A ground-state mean from energy bounds: a multi-spin Ising model in a transverse field on a graph of five sites and seven bonds

Each site has a spin ½ with Pauli matrices X, Y, Z, and a string is a product of these. Enclose ⟨O⟩ in any ground state, for
  (a) H = −Z₁Z₂Z₃ − Z₂Z₃Z₄ − Z₂Z₃Z₅ − X₁ − X₂ − X₃ − X₄ − X₅
    O = X₃
  (b) H = −Z₁Z₂Z₃ − Z₂Z₃Z₄ − Z₂Z₃Z₅ − X₁ − 2X₂ − 2X₃ − X₄ − X₅
    O = Z₁Z₂Z₃ + Z₂Z₃Z₄ + Z₂Z₃Z₅
  (c) H = Z₁Z₂Z₃ + Z₂Z₃Z₄ + Z₂Z₃Z₅ − X₁ − 2X₂ − 2X₃ − X₄ − X₅
    O = X₅

Bounds are rounded outwards (lower ones down, upper ones up). Percentages come from the rounded numbers as printed.

(a) For an upper bound, start from the state with X₁ = X₂ = X₃ = X₄ = X₅ = 1. With c = cos θ and s = sin θ, U = exp(iθG/2) has U†PU = cP + i·sPG if P anticommutes with G. Apply U in turn for
  G = Y₂Z₃Z₅, c₁ = 24/25, s₁ = 7/25
  G = Z₂Z₃Y₄, c₂ = 24/25, s₂ = 7/25
  G = Y₁Z₂Z₃, c₃ = 24/25, s₃ = 7/25
Only products of the fixed strings have nonzero means in the starting state, so ⟨Z₁Z₂Z₃⟩ = s₃ = 7/25, ⟨Z₂Z₃Z₄⟩ = s₂ = 7/25, ⟨Z₂Z₃Z₅⟩ = s₁ = 7/25, ⟨X₁⟩ = c₃ = 24/25, ⟨X₂⟩ = ⟨X₃⟩ = c₁c₂c₃ = 13824/15625, ⟨X₄⟩ = c₂ = 24/25, ⟨X₅⟩ = c₁ = 24/25. This gives ⟨H⟩ = −7/25 − 7/25 − 7/25 − 24/25 − 13824/15625 − 13824/15625 − 24/25 − 24/25 ≤ −5.4894.

If K = H + λO has ⟨K⟩ ≥ L in every state, then in a ground state λ⟨O⟩ is at least L minus the trial energy.

For λ = 1, K = −Z₁Z₂Z₃ − Z₂Z₃Z₄ − Z₂Z₃Z₅ − X₁ − X₂ − X₄ − X₅. On any set of mutually anticommuting strings P, Σ⟨P⟩² ≤ 1, because the operator Σ⟨P⟩P has the mean Σ⟨P⟩² and squares to that same number. These inequalities can be added with weights. The weighted sets
  3 × {Z₁Z₂Z₃, X₁}
  1 × {Z₁Z₂Z₃, X₂}
  1 × {Z₂Z₃Z₄, X₂}
  3 × {Z₂Z₃Z₄, X₄}
  1 × {Z₂Z₃Z₅, X₂}
  3 × {Z₂Z₃Z₅, X₅}
add up to 4⟨Z₁Z₂Z₃⟩² + 4⟨Z₂Z₃Z₄⟩² + 4⟨Z₂Z₃Z₅⟩² + 3⟨X₁⟩² + 3⟨X₂⟩² + 3⟨X₄⟩² + 3⟨X₅⟩² ≤ 12. By Cauchy–Schwarz, with each squared coupling divided by its coefficient in that sum,
  ⟨K⟩² ≤ 12·(1/4 + 1/4 + 1/4 + 1/3 + 1/3 + 1/3 + 1/3) = 25,
so ⟨O⟩ ≥ (−√25 + 5.4894) ≥ 0.489.

For λ = −4, K = −Z₁Z₂Z₃ − Z₂Z₃Z₄ − Z₂Z₃Z₅ − X₁ − X₂ − 5X₃ − X₄ − X₅. The weighted sets
  1 × {Z₁Z₂Z₃, X₁}
  1 × {Z₁Z₂Z₃, X₂}
  1 × {Z₁Z₂Z₃, X₃}
  2 × {Z₂Z₃Z₄, X₃}
  1 × {Z₂Z₃Z₄, X₄}
  2 × {Z₂Z₃Z₅, X₃}
  1 × {Z₂Z₃Z₅, X₅}
add up to 3⟨Z₁Z₂Z₃⟩² + 3⟨Z₂Z₃Z₄⟩² + 3⟨Z₂Z₃Z₅⟩² + ⟨X₁⟩² + ⟨X₂⟩² + 5⟨X₃⟩² + ⟨X₄⟩² + ⟨X₅⟩² ≤ 9. By Cauchy–Schwarz,
  ⟨K⟩² ≤ 9·(1/3 + 1/3 + 1/3 + 1 + 1 + 25/5 + 1 + 1) = 90,
so ⟨O⟩ ≤ (√90 − 5.4894)/4 ≤ 1.000.

Hence 0.489 ≤ ⟨O⟩ ≤ 1.000, which is 26% of [−1, 1]. Numerically (uncertified) ⟨O⟩ ≈ 0.827.

(b) For an upper bound, start from the state with X₁ = X₂ = X₃ = X₄ = X₅ = 1. Apply U in turn for
  G = Y₂Z₃Z₄, c₁ = 40/41, s₁ = 9/41
  G = Z₂Z₃Y₅, c₂ = 40/41, s₂ = 9/41
  G = Y₁Z₂Z₃, c₃ = 40/41, s₃ = 9/41
Then ⟨Z₁Z₂Z₃⟩ = s₃ = 9/41, ⟨Z₂Z₃Z₄⟩ = s₁ = 9/41, ⟨Z₂Z₃Z₅⟩ = s₂ = 9/41, ⟨X₁⟩ = c₃ = 40/41, ⟨X₂⟩ = ⟨X₃⟩ = c₁c₂c₃ = 64000/68921, ⟨X₄⟩ = c₁ = 40/41, ⟨X₅⟩ = c₂ = 40/41. This gives ⟨H⟩ = −9/41 − 9/41 − 9/41 − 40/41 − 2·(64000/68921) − 2·(64000/68921) − 40/41 − 40/41 ≤ −7.2997.

For λ = 1, K = −X₁ − 2X₂ − 2X₃ − X₄ − X₅. The weighted sets
  1 × {X₁}
  2 × {X₂}
  2 × {X₃}
  1 × {X₄}
  1 × {X₅}
add up to ⟨X₁⟩² + 2⟨X₂⟩² + 2⟨X₃⟩² + ⟨X₄⟩² + ⟨X₅⟩² ≤ 7. By Cauchy–Schwarz,
  ⟨K⟩² ≤ 7·(1 + 4/2 + 4/2 + 1 + 1) = 49,
so ⟨O⟩ ≥ (−√49 + 7.2997) ≥ 0.299.

For λ = −1, K = −2Z₁Z₂Z₃ − 2Z₂Z₃Z₄ − 2Z₂Z₃Z₅ − X₁ − 2X₂ − 2X₃ − X₄ − X₅. The weighted sets
  3 × {Z₁Z₂Z₃, X₁}
  4 × {Z₁Z₂Z₃, X₂}
  4 × {Z₂Z₃Z₄, X₃}
  3 × {Z₂Z₃Z₄, X₄}
  2 × {Z₂Z₃Z₅, X₂}
  2 × {Z₂Z₃Z₅, X₃}
  3 × {Z₂Z₃Z₅, X₅}
add up to 7⟨Z₁Z₂Z₃⟩² + 7⟨Z₂Z₃Z₄⟩² + 7⟨Z₂Z₃Z₅⟩² + 3⟨X₁⟩² + 6⟨X₂⟩² + 6⟨X₃⟩² + 3⟨X₄⟩² + 3⟨X₅⟩² ≤ 21. By Cauchy–Schwarz,
  ⟨K⟩² ≤ 21·(4/7 + 4/7 + 4/7 + 1/3 + 4/6 + 4/6 + 1/3 + 1/3) = 85,
so ⟨O⟩ ≤ (√85 − 7.2997) ≤ 1.920.

Hence 0.299 ≤ ⟨O⟩ ≤ 1.920, which is 27% of [−3, 3]. Numerically ⟨O⟩ ≈ 0.683.

(c) For an upper bound, start from the state with X₁ = X₂ = X₃ = X₄ = X₅ = 1. Apply U in turn for
  G = Y₂Z₃Z₄, c₁ = 40/41, s₁ = −9/41
  G = Z₂Z₃Y₅, c₂ = 40/41, s₂ = −9/41
  G = Y₁Z₂Z₃, c₃ = 40/41, s₃ = −9/41
Then ⟨Z₁Z₂Z₃⟩ = s₃ = −9/41, ⟨Z₂Z₃Z₄⟩ = s₁ = −9/41, ⟨Z₂Z₃Z₅⟩ = s₂ = −9/41, ⟨X₁⟩ = c₃ = 40/41, ⟨X₂⟩ = ⟨X₃⟩ = c₁c₂c₃ = 64000/68921, ⟨X₄⟩ = c₁ = 40/41, ⟨X₅⟩ = c₂ = 40/41. This gives ⟨H⟩ = −9/41 − 9/41 − 9/41 − 40/41 − 2·(64000/68921) − 2·(64000/68921) − 40/41 − 40/41 ≤ −7.2997.

For λ = 1, K = Z₁Z₂Z₃ + Z₂Z₃Z₄ + Z₂Z₃Z₅ − X₁ − 2X₂ − 2X₃ − X₄. The weighted sets
  1 × {Z₁Z₂Z₃, X₁}
  1 × {Z₁Z₂Z₃, X₂}
  1 × {Z₂Z₃Z₄, X₃}
  1 × {Z₂Z₃Z₄, X₄}
  1 × {Z₂Z₃Z₅, X₂}
  1 × {Z₂Z₃Z₅, X₃}
add up to 2⟨Z₁Z₂Z₃⟩² + 2⟨Z₂Z₃Z₄⟩² + 2⟨Z₂Z₃Z₅⟩² + ⟨X₁⟩² + 2⟨X₂⟩² + 2⟨X₃⟩² + ⟨X₄⟩² ≤ 6. By Cauchy–Schwarz,
  ⟨K⟩² ≤ 6·(1/2 + 1/2 + 1/2 + 1 + 4/2 + 4/2 + 1) = 45,
so ⟨O⟩ ≥ (−√45 + 7.2997) ≥ 0.591.

From above we keep the trivial ⟨O⟩ ≤ 1.

Hence 0.591 ≤ ⟨O⟩ ≤ 1.000, which is 20% of [−1, 1]. Numerically ⟨O⟩ ≈ 0.967.